Frustrated array of π junctions at offset charge 1/2 on the trellis lattice: moment bootstrap

On the infinite trellis lattice (the 3.3.3.4.4 tiling, of ladders joined by zigzag bonds), each site has a phase θ and an integer charge n = −i∂/∂θ. A site has 2 leg bonds, 1 rung bond and 2 zigzag bonds. With ν = n − 1/2 and θ_ij = θ_i − θ_j,
H = ½ Σ ν_i² + (1/8) Σ_leg cos θ_ij + ¼ Σ_rung cos θ_ij + (3/8) Σ_zigzag cos θ_ij.
Bound the ground-state energy per site, e.

Bounds and proved ranges are rounded outwards (lower ends down, upper ends up). Gaps come from the rounded bounds.

A first lower bound is an uncertainty relation. Let C + iS = −(1/8) Σ_leg exp i(θ − θ_j) − ¼ exp i(θ − θ_rung) − (3/8) Σ_zigzag exp i(θ − θ_j) around a site, so that C² + S² ≤ 25/16. For A = ν − i(1/2)S, A†A ≥ 0 reads ν² ≥ ½C − ¼S². A site's energy is at least ½ν² − ½C ≥ (1/8)C² − ¼C − 25/128, so e ≥ −41/128. Using instead ν² ≥ 1/4 and C ≤ 5/4 gives −1/2.

Trial states give the upper bounds −0.0064 from a mean-field product with ⟨n⟩ = 0.50 and |⟨exp iθ⟩| = 0.67; −0.0221 from a product of clusters of 4 sites.

The bootstrap works with the moments of a large periodic lattice's ground state, which stays a ground state when averaged over the space group, complex conjugation, the global phase and (θ, ν) → (−θ, −ν). Let 1 be a neighbour of site 0 across a leg bond, 2 be a neighbour across a rung bond and 3 be a neighbour across a zigzag bond, with a prime for another such neighbour, and average over the choices. Products are Weyl-ordered. Then
e = ½⟨ν²⟩ + (1/8)⟨cos(θ₀ − θ₁)⟩ + (1/8)⟨cos(θ₀ − θ₂)⟩ + (3/8)⟨cos(θ₀ − θ₃)⟩.
Minimizing this under constraints that the ground state obeys gives a lower bound. For any operators O, the matrix ⟨O†O′⟩ is positive (positivity), and ⟨[H, O]⟩ = 0 (stationarity). As no O can lower the energy, the matrix G(O, O′) = ½⟨O†[H, O′] + O′†[H, O]⟩ is positive too (stability). For example,
⟨[H, ν₀ exp i(θ₀ − θ₁)]⟩ = 1/16 + (1/16)⟨cos(θ₁ − θ₁′)⟩ + (1/8)⟨cos(θ₁ − θ₂)⟩ + (3/8)⟨cos(θ₁ − θ₃)⟩ − ⟨ν₀ν₁ cos(θ₀ − θ₁)⟩ + ⟨ν₀² cos(θ₀ − θ₁)⟩ − (1/16)⟨cos(2θ₀ − 2θ₁)⟩ − (1/16)⟨cos(2θ₀ − θ₁ − θ₁′)⟩ − (1/8)⟨cos(2θ₀ − θ₁ − θ₂)⟩ − (3/8)⟨cos(2θ₀ − θ₁ − θ₃)⟩ = 0
⟨[H, ν₀ exp i(θ₀ − θ₂)]⟩ = 1/8 + (1/8)⟨cos(θ₁ − θ₂)⟩ + (3/8)⟨cos(θ₂ − θ₃)⟩ − ⟨ν₀ν₂ cos(θ₀ − θ₂)⟩ + ⟨ν₀² cos(θ₀ − θ₂)⟩ − (1/8)⟨cos(2θ₀ − 2θ₂)⟩ − (1/8)⟨cos(2θ₀ − θ₁ − θ₂)⟩ − (3/8)⟨cos(2θ₀ − θ₂ − θ₃)⟩ = 0
G(ν, ν) = −(1/8)⟨cos(θ₀ − θ₁)⟩ − (1/8)⟨cos(θ₀ − θ₂)⟩ − (3/8)⟨cos(θ₀ − θ₃)⟩
G(exp(iθ), exp(iθ)) = 1/2
G(ν exp(iθ), ν exp(iθ)) = 1/8 + (3/2)⟨ν²⟩ − (1/8)⟨cos(θ₀ − θ₁)⟩ − (1/8)⟨cos(θ₀ − θ₂)⟩ − (3/8)⟨cos(θ₀ − θ₃)⟩
G(exp(iθ), ν exp(iθ)) = 1/4 + ⟨ν²⟩

The first rung is positivity for the operators 1, ν₀, and ν_j and exp ±iθ_0j for the 5 neighbours j of site 0. Later rungs add stationarity and stability, which grow with the moments in use, and these groups of operators (not counting any that the first rung has):
phases (16 operators): exp iθ within two steps
far (44 operators): ν and exp iθ_ij on bonds with an end within one step
two-step (40 operators): exp iθ_ik for two-step paths ijk that contain site 0
doubles (70 operators): exp 2iθ_ij on bonds at site 0, and exp ±i(θ_ji + θ_jk) for paths ijk that contain site 0
kicks (32 operators): exp iθ_i times 1, ν_i, ν_j or exp iθ_ij on the same bonds
currents (20 operators): ν_i exp ±iθ_ij there
integers: ⟨O†N(N − 1)O′⟩ is positive for phase factors O, as N = n₀ or n₀ + n_j is a whole number
Each dual certificate is checked in interval arithmetic. Its residual is controlled by a priori bounds from ⟨ν²⟩ ≤ 1.6, which holds because e is at most the energy of n = 0.

Each row keeps the earlier constraints. Where there was a choice, the first column shows the gap that each candidate would leave, and the best was taken. Gaps to −0.0221 are relative to the best trial state's gain over the state n = 0, which is 1/8 + 0.0221 = 0.1471.
gap if added | added | moments | largest matrix | e ≥ | gap | seconds (other candidates excluded)
– | first rung | 24 | 17 | −0.1581 | 92% | 0.01
phases 92%, far 87%, two-step 74%, doubles 68%, kicks 62%, currents 62%, integers 82%, stationarity 92%, stability 92% | kicks | 88 | 32 | −0.1126 | 62% | 0.02
phases 59%, far 61%, two-step 61%, doubles 61%, currents 61%, integers 50%, stationarity 60%, stability 61% | integers | 212 | 32 | −0.0953 | 50% | 0.05
phases 44%, far 48%, two-step 48%, doubles 48%, currents 44%, stationarity 47%, stability 49% | currents | 218 | 37 | −0.0866 | 44% | 0.06
phases 37%, far 35%, two-step 33%, doubles 37%, stationarity 43%, stability 43% | two-step | 910 | 77 | −0.0703 | 33% | 0.5
phases 33%, far 31%, doubles 30%, stationarity 32%, stability 32% | doubles | 1606 | 147 | −0.0664 | 30% | 2
phases 30%, far 29%, stationarity 29%, stability 29% | far | 2011 | 185 | −0.0646 | 29% | 4
phases 29%, stationarity 28%, stability 28% | stationarity | 2011 | 185 | −0.0628 | 28% | 4
phases 28%, stability 27% | stability | 2934 | 185 | −0.0621 | 27% | 22
– | phases | 2973 | 185 | −0.0621 | 27% | 24
The last rung has 183 stationarity equations. Its gap is 45% without integers, 34% without currents, 30% without doubles, 29% without two-step, 29% without far, 28% without stationarity, 28% without stability and still 27% without kicks or without phases.

Some optimal moments of the first and last rungs follow. They are uncertified, and quantities at an optimum use their unrounded values. Extremizing a moment on the last rung, with the energy held below the best trial state's, proves a range for it. A dash marks a first-rung moment that isn't in e, or a range that wasn't calculated.
moment | first rung | last rung | proved range
⟨ν²⟩ | 0.14 | 0.30 | 0.26 to 0.43
⟨cos(θ₀ − θ₁)⟩ | −0.24 | −0.01 | −0.46 to 0.50
⟨cos(θ₀ − θ₂)⟩ | −0.51 | −0.52 | −0.60 to −0.12
⟨cos(θ₀ − θ₃)⟩ | −0.359 | −0.388 | –
⟨ν₀ν₁⟩ | – | 0.002 | –
⟨cos(2θ₀ − 2θ₁)⟩ | – | −0.069 | –
At the last optimum, G(exp(iθ), ν exp(iθ))² ≤ G(exp(iθ), exp(iθ)) G(ν exp(iθ), ν exp(iθ)) reads 0.550² ≤ 0.500 × 0.788. In all, −0.0621 ≤ e ≤ −0.0221.

With kicks, integers, currents, two-step and doubles added, at other Josephson couplings:
factor | e ≥ | trial state's e | ⟨ν²⟩
1/4 | 0.083 | 0.096 | 0.249 to 0.299
1/2 | 0.037 | 0.061 | 0.24 to 0.37
2 | −0.302 | −0.231 | 0.25 to 0.75
4 | −0.85 | −0.73 | 0.31 to 1.16